Three charges in a plane, odd under reflection: a lower bound from the local energy, built term by term

Particles 1, 2 and 3 move in the xy plane with masses 1, 10 and 0.5 and charges −1, −1 and 1.5, and their centre of mass is at rest. The distances of 1 and 2 from 3 are a and b, and from each other u. Throughout, ∇² stands for Σ∇ᵢ²/mᵢ and ∇f·∇g for Σ∇ᵢf·∇ᵢg/mᵢ, summed over the moving particles. E is the lowest level with orbital angular momentum 0 whose spatial wave function is odd under y → −y. In units with ħ = 1, in which the Coulomb energy of unit charges at unit distance is 1,
  H = −∇²/2 + V, with V = −3/(2a) − 3/(2b) + 1/u.
A large variational calculation gives E ≈ −0.28114 (computed), and the continuum for this symmetry starts at −5/21 (the symmetry rules out s orbitals). The task is to prove a lower bound without a basis set.

The configurations are |a − b| ≤ u ≤ a + b. The cosines of the triangle's angles at 1, 2 and 3 are c₁ = (a² + u² − b²)/(2au), c₂ = (b² + u² − a²)/(2bu) and c = (a² + b² − u²)/(2ab). The Cartesian coordinates x₁, y₁, x₂, y₂ are measured from 3. The lowest state is unique and has no nodes beyond those that its symmetry forces, so it is χ times a function of a, b and u, where χ = x₁y₂ − y₁x₂. As ∇²χ = 0, ∇²(χf) = χΔf, where Δf = ∇²f + 2∇χ·∇f/χ. Then
  |∇a|² = 3, |∇b|² = 21/10, |∇u|² = 11/10, ∇a·∇b = 2c, ∇a·∇u = c₁, ∇b·∇u = c₂/10, Δa = 9/a, Δb = 63/(10b), Δu = 33/(10u).

The local energy of φ = χ exp(−S) is
  W = Hφ/φ = V + ΔS/2 − |∇S|²/2.
For any state ψ of this form, integration by parts gives ⟨ψ|H − W|ψ⟩ = ∫|∇ψ − ψ∇φ/φ|²/2 ≥ 0, so E ≥ inf W (Barta's inequality). Here S must be finite inside the region. It may have cusps, but no kink across a surface, which would add a delta function to W. W is concave in the coefficients of S, so optimizing them is a convex problem with one constraint for each configuration, and only a few constraints are active. Adding a multiple of f to S changes W at the rate Δf/2 − ∇S·∇f. It can raise the best bound by at most its coefficient times the sum of these rates, weighted by the active constraints' Lagrange multipliers. Limits are for ε → 0⁺. Where W diverges, the constraint is that its leading coefficient is not negative, and the rates are those of that coefficient. The rates use the printed coefficients. Multipliers and optimized values are only computed. The multipliers add up to 1, apart from those where W diverges, and negligible ones are left out. “Proved” means that W ≥ the bound, with its denominators cleared, was verified rigorously for all configurations by Bernstein subdivision. Proved bounds are rounded down, and the gaps and their percentages come from the bounds and E as printed.

Start with S = αa + βb + γu, for which
  W = 3(3α − 1)/(2a) + 3(21β − 10)/(20b) + (33γ + 20)/(20u) − 3α²/2 − 21β²/20 − 11γ²/20 − 2αβc − αγc₁ − βγc₂/10.
With γ = 0, β = 0.48 and α = 0.34, E ≥ −0.75 is proved, which leaves a gap of 0.47 to the computed E.
At the optimum, the active constraints are:
  (1) a = 1/ε + 5, b = 5, u = 1/ε (particle 1 far away, in line on the same side of 3): W → −1.5α² − 2αβ − αγ − 1.05β² + 0.1βγ − 0.55γ² + 0.63β − 0.3, multiplier 0.5
  (2) a = 5, b = 1/ε + 5, u = 1/ε (particle 2 far away, in line on the same side of 3): W → −1.5α² − 2αβ + αγ − 1.05β² − 0.1βγ − 0.55γ² + 0.9α − 0.3, multiplier 0.5
  (3) a = 5 + ε, b = ε, u = 5 (particle 2 at 3, in line on the same side of 3): εW → 3.15β − 1.5, multiplier 0.43
  (4) a = ε, b = 5 + ε, u = 5 (particle 1 at 3, in line on the same side of 3): εW → 9α/2 − 3/2, multiplier 0.33
Constraint (1) lies on a = 1/ε + ℓ, b = ℓ, u = 1/ε for some ℓ, where
  W → 3(21β − 10)/(20ℓ) − 3(α + 2β/3 + γ/3)²/2 − 23(β − γ)²/60.

Each new term comes from a scan of simple ones, with constants sized from the variational wave function. Every candidate in turn is added, with all the coefficients roughly optimized, and one is picked by how much of the gap it closes, with a penalty for a long Δf. The other candidates shown are sampled afterwards, favouring those that gain, but leaving out any that beat it or nearly tie. Pairs of the candidates shown are tried too, though some may be skipped. A pair is kept only if it looks clearly better than those tried that include the term picked and have no tiny coefficient. The search also tries dropping a term that it added earlier, or changing any constant in it. These tries are reported only when they are adopted.

Round 1. About 170 candidates are tried for a term δf, including these:
  f = a²/(b + u), Δf = 24/(b + u) − 63a²/(10b(b + u)²) − 33a²/(10u(b + u)²) − 4a(2c + c₁)/(b + u)² + 2a²(16 + c₂)/(5(b + u)³).
  f = (a − b)²/(3 + u)², Δf = 18(a − b)/(a(3 + u)²) − 63(a − b)/(5b(3 + u)²) + (51 − 40c)/(5(3 + u)²) − 33(a − b)²/(5u(3 + u)³) + 4(a − b)(c₂ − 10c₁)/(5(3 + u)³) + 33(a − b)²/(5(3 + u)⁴).
  f = u², Δf = 44/5. It makes ε²W → −11δ²/5 at a = 1/ε + 5, b = 5, u = 1/ε, so δ = 0.
  f = b²/(a + u), Δf = 84/(5(a + u)) − 9b²/(a(a + u)²) − 33b²/(10u(a + u)²) − 2b(20c + c₂)/(5(a + u)²) + b²(41 + 20c₁)/(5(a + u)³).
  f = ln(10 + a − b + u), Δf = 9/(a(10 + a − b + u)) − 63/(10b(10 + a − b + u)) + 33/(10u(10 + a − b + u)) − (31 − 20c + 10c₁ − c₂)/(5(10 + a − b + u)²).
With all the coefficients optimized again:
  f | rates at (1), (2), (3), (4) | weighted sum | best δ | bound
  a²/(b + u) | −2.6, 0, −3.2, 0 | −2.7 | −0.098 | −0.58
  (a − b)²/(3 + u)² | 0, 0, −0.49, −0.70 | −0.44 | no gain (meaning under about 1% of what is left to gain)
  b²/(a + u) | 0, −2.6, 0, −4.5 | −2.8 | −0.051 | −0.63
  ln(10 + a − b + u) | 0, 0.09, −0.16, 0.45 | 0.12 | 2.6 | −0.69
Keep a²/(b + u), so that S = αa + βb + γu + δa²/(b + u).
With δ = −0.1, γ = 0.3, β = 0.41 and α = 0.34, E ≥ −0.59 is proved, which leaves a gap of 0.31.
At the optimum, the active constraints are:
  (1) a = 1/ε, b = 1/ε² + 1/ε, u = 1/ε² (both far away, in line on the same side of 3): W → −1.5α² − 2αβ + αγ − 1.05β² − 0.1βγ − 0.55γ², multiplier 0.88
  (2) a = 2/ε, b = 1/ε, u = 1/ε (both far away, in line on the same side of 3): W → −1.5α² − 2αβ − αγ − 3αδ − 1.05β² + 0.1βγ − 2βδ − 0.55γ² − γδ − 1.5δ², multiplier 0.12
  (3) a = ε, b = 5 + ε, u = 5 (particle 1 at 3, in line on the same side of 3): εW → 9α/2 − 3/2, multiplier 0.24
  (4) a = ε, b = 0.2ε, u = 1.2ε (both at 3, in line on opposite sides of 3): εW → 9α/2 + 63β/4 + 11γ/8 + 5745δ/2744 − 49/6, multiplier 0.097

Round 2. About 170 candidates are tried for a term ηf, including these:
  f = ln(10 + b), Δf = 63/(10b(10 + b)) − 21/(10(10 + b)²).
  f = ab/(a + b), Δf = (63a⁴ + 61a³b + 70ab³ − 40abu² + 90b⁴)/(10ab(a + b)³).
  f = (u − a)²/(20 + a + u)³.
  f = (b − u)²/(5 + b + u), Δf = 63(b − u)/(5b(5 + b + u)) − 33(b − u)/(5u(5 + b + u)) + 2(16 − c₂)/(5(5 + b + u)) − 63(b − u)²/(10b(5 + b + u)²) − 33(b − u)²/(10u(5 + b + u)²) − 4(b − u)/(5 + b + u)² + 2(16 + c₂)(b − u)²/(5(5 + b + u)³).
One more from the sample is left out, because its weighted sum of rates is unreliable.
With all the coefficients optimized again:
  f | rates at (1), (2), (3), (4) | weighted sum | best η | bound
  ln(10 + b) | 0, 0, 0, 1.6 | 0.16 | 3.8 | −0.351
  ab/(a + b) | −1.5, −0.79, 4.5, 9.3 | 0.57 | 0.050 | −0.561
  (u − a)²/(20 + a + u)³ | 0, 0, −0.0037, 0 | −0.00089 | no gain
  (b − u)²/(5 + b + u) | 0, 0, 0, 0 | 0 | no gain
Keep ln(10 + b), so that S = αa + βb + γu + δa²/(b + u) + η ln(10 + b).
With η = 4, δ = −0.17, γ = 0.08, β = 0.06 and α = 0.385, E ≥ −0.353 is proved, which leaves a gap of 0.072.
At the optimum, the active constraints are:
  (1) a = 8.48, b = 2.74, u = 8.2 (75° apart as seen from 3): multiplier 0.79
  (2) a = 1.86, b = 7.76, u = 5.9 (in line on the same side of 3): multiplier 0.18
  (3) a = 1/ε + 4, b = 4, u = 1/ε (particle 1 far away, in line on the same side of 3): multiplier 0.03
  (4) a = ε, b = 0.5ε, u = 1.5ε (both at 3, in line on opposite sides of 3): εW → 4.5α + 6.3β + 1.1γ + 5.075δ + 0.63η − 23/6, multiplier 0.017

Round 3. About 170 candidates are tried for a term ζf, including these:
  f = ln(30 + a² + b²), Δf = 204/(5(30 + a² + b²)) − 12a²/(30 + a² + b²)² − 42b²/(5(30 + a² + b²)²) − 16abc/(30 + a² + b²)².
  f = ln(10 + a − b + u).
  f = (b − u)²/(30 + a), Δf = 63(b − u)/(5b(30 + a)) − 33(b − u)/(5u(30 + a)) + 2(16 − c₂)/(5(30 + a)) − 9(b − u)²/(a(30 + a)²) + 4(b − u)(c₁ − 2c)/(30 + a)² + 6(b − u)²/(30 + a)³.
  f = (b − u)³/(3 + a)², Δf = 189(b − u)²/(10b(3 + a)²) − 99(b − u)²/(10u(3 + a)²) + 6(16 − c₂)(b − u)/(5(3 + a)²) − 18(b − u)³/(a(3 + a)³) + 12(b − u)²(c₁ − 2c)/(3 + a)³ + 18(b − u)³/(3 + a)⁴.
  f = b²/(a + u).
With all the coefficients optimized again:
  f | rates at (1), (2), (3), (4) | weighted sum | best ζ | bound
  ln(30 + a² + b²) | −0.032, −0.10, 0, 0 | −0.043 | no gain
  ln(10 + a − b + u) | −0.025, 0.23, 0, −0.07 | 0.020 | 1.6 | −0.334
  (b − u)²/(30 + a) | 0.029, −0.081, 1.6, 0 | 0.056 | no gain
  (b − u)³/(3 + a)² | −0.35, −0.44, −3.1, 0 | −0.45 | −0.032 | −0.341
  b²/(a + u) | 0.16, −3.2, 0, 3.5 | −0.39 | −0.030 | −0.344
Keep ln(10 + a − b + u), so that S = αa + βb + γu + δa²/(b + u) + η ln(10 + b) + ζ ln(10 + a − b + u).
With ζ = 1.5, η = 3, δ = −0.1, γ = 0.03, β = 0.27 and α = 0.203, E ≥ −0.335 is proved, which leaves a gap of 0.054.
At the optimum, the active constraints are:
  (1) a = 7.85, b = 3.1, u = 7.23 (67° apart as seen from 3): multiplier 0.83
  (2) a = 1.96, b = 7.83, u = 7.11 (62° apart as seen from 3): multiplier 0.17
  (3) a = ε, b = 0.24ε, u = 1.24ε (both at 3, in line on opposite sides of 3): the coefficient of 1/ε in W, multiplier 0.012

Round 4. About 170 candidates are tried for a term κf, including these:
  f = ln(5 + a − b + u), Δf = 9/(a(5 + a − b + u)) − 63/(10b(5 + a − b + u)) + 33/(10u(5 + a − b + u)) − (31 − 20c + 10c₁ − c₂)/(5(5 + a − b + u)²).
  f = bu/(10 + a + b + u).
  f = (u − a)²/(5 + a + u)³.
  f = ln(5 + a + u), Δf = 9/(a(5 + a + u)) + 33/(10u(5 + a + u)) − (41 + 20c₁)/(10(5 + a + u)²).
  f = (u − a)/(10 + b), Δf = −9/(a(10 + b)) + 33/(10u(10 + b)) − 63(u − a)/(10b(10 + b)²) + (20c − c₂)/(5(10 + b)²) + 21(u − a)/(5(10 + b)³).
With all the coefficients optimized again:
  f | rates at (1), (2), (3) | weighted sum | best κ | bound
  ln(5 + a − b + u) | −0.0265, 0.236, −1.46 | 0.00061 | no gain
  bu/(10 + a + b + u) | −0.044, −0.18, 0 | −0.067 | −0.61 | −0.316
  (u − a)²/(5 + a + u)³ | 0.00020, −0.0020, 0 | −0.00017 | no gain
  ln(5 + a + u) | −0.0254, 0.0771, 1.17 | 0.0061 | 0.17 | −0.333
  (u − a)/(10 + b) | 0.023, −0.043, −0.32 | 0.0079 | 0.46 | −0.331
Keep bu/(10 + a + b + u), so that S = αa + βb + γu + δa²/(b + u) + η ln(10 + b) + ζ ln(10 + a − b + u) + κbu/(10 + a + b + u).
With κ = −0.6, ζ = 3.2, η = 3, δ = −0.032, γ = 0.002, β = 0.496 and α = 0.014, E ≥ −0.318 is proved, which leaves a gap of 0.037.
At the optimum, the active constraints are:
  (1) a = 6.68, b = 2.53, u = 6.19 (68° apart as seen from 3): multiplier 0.72
  (2) a = 3.3, b = 6.8, u = 6.7 (74° apart as seen from 3): multiplier 0.21
  (3) a = 1/ε, b = 1/ε² + 1/ε, u = 1/ε² (both far away, in line on the same side of 3): W → −3α²/2 − 2αβ + αγ + ακ/2 − 21β²/20 − βγ/10 − βκ/20 − 11γ²/20 − 11γκ/20 − 11κ²/80, multiplier 0.04
  (4) a = 1/ε, b = 2.1, u = 1/ε + 2.1 (particle 1 far away, in line on opposite sides of 3): multiplier 0.02
  (5) a = 1/ε² + 1/ε, b = 1/ε², u = 1/ε (both far away, in line on the same side of 3): multiplier 0.01
  (6) a = ε², b = ε + ε², u = ε (both at 3, in line on the same side of 3): ε²W → 9α/2 + 9ζ/20 − 3/2, multiplier 0.027
Constraint (4) lies on a = 1/ε, b = ℓ, u = 1/ε + ℓ for some ℓ, where
  W → 3(42β − 42δ + 21κ − 20)/(40ℓ) + 63η/(20ℓ(10 + ℓ)) − 21η/(20(10 + ℓ)²) − 3(α − 2β/3 + γ/3 + 7δ/3 − κ/3 − 2η/(3(10 + ℓ)))²/2 − 23(β + γ − 2δ + 0.5κ + η/(10 + ℓ))²/60.

Round 5. About 170 candidates are tried for a term νf, including these:
  f = a²/(50 + a + b + u), Δf = 24/(50 + a + b + u) − 63a²/(10b(50 + a + b + u)²) − 33a²/(10u(50 + a + b + u)²) − a(21 + 8c + 4c₁)/(50 + a + b + u)² + 2a²(31 + 20c + 10c₁ + c₂)/(5(50 + a + b + u)³).
  f = u²/(10 + a + b)², Δf = 44/(5(10 + a + b)²) − 18u²/(a(10 + a + b)³) − 63u²/(5b(10 + a + b)³) − 4u(10c₁ + c₂)/(5(10 + a + b)³) + 3u²(51 + 40c)/(5(10 + a + b)⁴).
  f = (a − b)²/(30 + u), Δf = 18(a − b)/(a(30 + u)) − 63(a − b)/(5b(30 + u)) + (51 − 40c)/(5(30 + u)) − 33(a − b)²/(10u(30 + u)²) + 2(a − b)(c₂ − 10c₁)/(5(30 + u)²) + 11(a − b)²/(5(30 + u)³).
  f = u²/(10 + u), Δf = 44/(5(10 + u)) − 77u/(10(10 + u)²) + 11u²/(5(10 + u)³).
  f = abu/(10 + a + b + u)³.
With all the coefficients optimized again:
  f | rates at (1), (2), (3), (4), (5), (6) | weighted sum | best ν | bound
  a²/(50 + a + b + u) | −0.0095, 0.072, 0, 0.71, −0.32, 0 | 0.019 | no gain
  u²/(10 + a + b)² | 0.0056, 0.0078, 0, 0, 0, 0 | 0.0057 | 0.95 | −0.313
  (a − b)²/(30 + u) | 0.0080, −0.023, 0.29, 1.4, 0.40, 0 | 0.045 | no gain
  u²/(10 + u) | 0.022, 0.032, 0.29, −0.035, 0.40, 0 | 0.037 | 0.58 | −0.307
  abu/(10 + a + b + u)³ | −0.00038, −0.00035, 0, 0, 0, 0 | −0.00035 | −12 | −0.314
Keep u²/(10 + u), so that S = αa + βb + γu + δa²/(b + u) + η ln(10 + b) + ζ ln(10 + a − b + u) + κbu/(10 + a + b + u) + νu²/(10 + u).
With ν = 0.6, κ = −0.45, ζ = 2.7, η = 2.6, δ = −0.044, γ = −0.43, β = 0.457 and α = 0.065, E ≥ −0.308 is proved, which leaves a gap of 0.027.

In all, S = 0.065a + 0.457b − 0.43u − 0.044a²/(b + u) + 2.6 ln(10 + b) + 2.7 ln(10 + a − b + u) − 0.45bu/(10 + a + b + u) + 0.6u²/(10 + u)
gives E ≥ −0.308. The gap is 5.7% of the first one, and 62% of the binding energy. Optimized, all the terms give −0.307, and leaving out one that was added earlier would give:
  without a²/(b + u): −0.325
  without ln(10 + b): −0.52
  without ln(10 + a − b + u): −0.350
  without bu/(10 + a + b + u): −0.332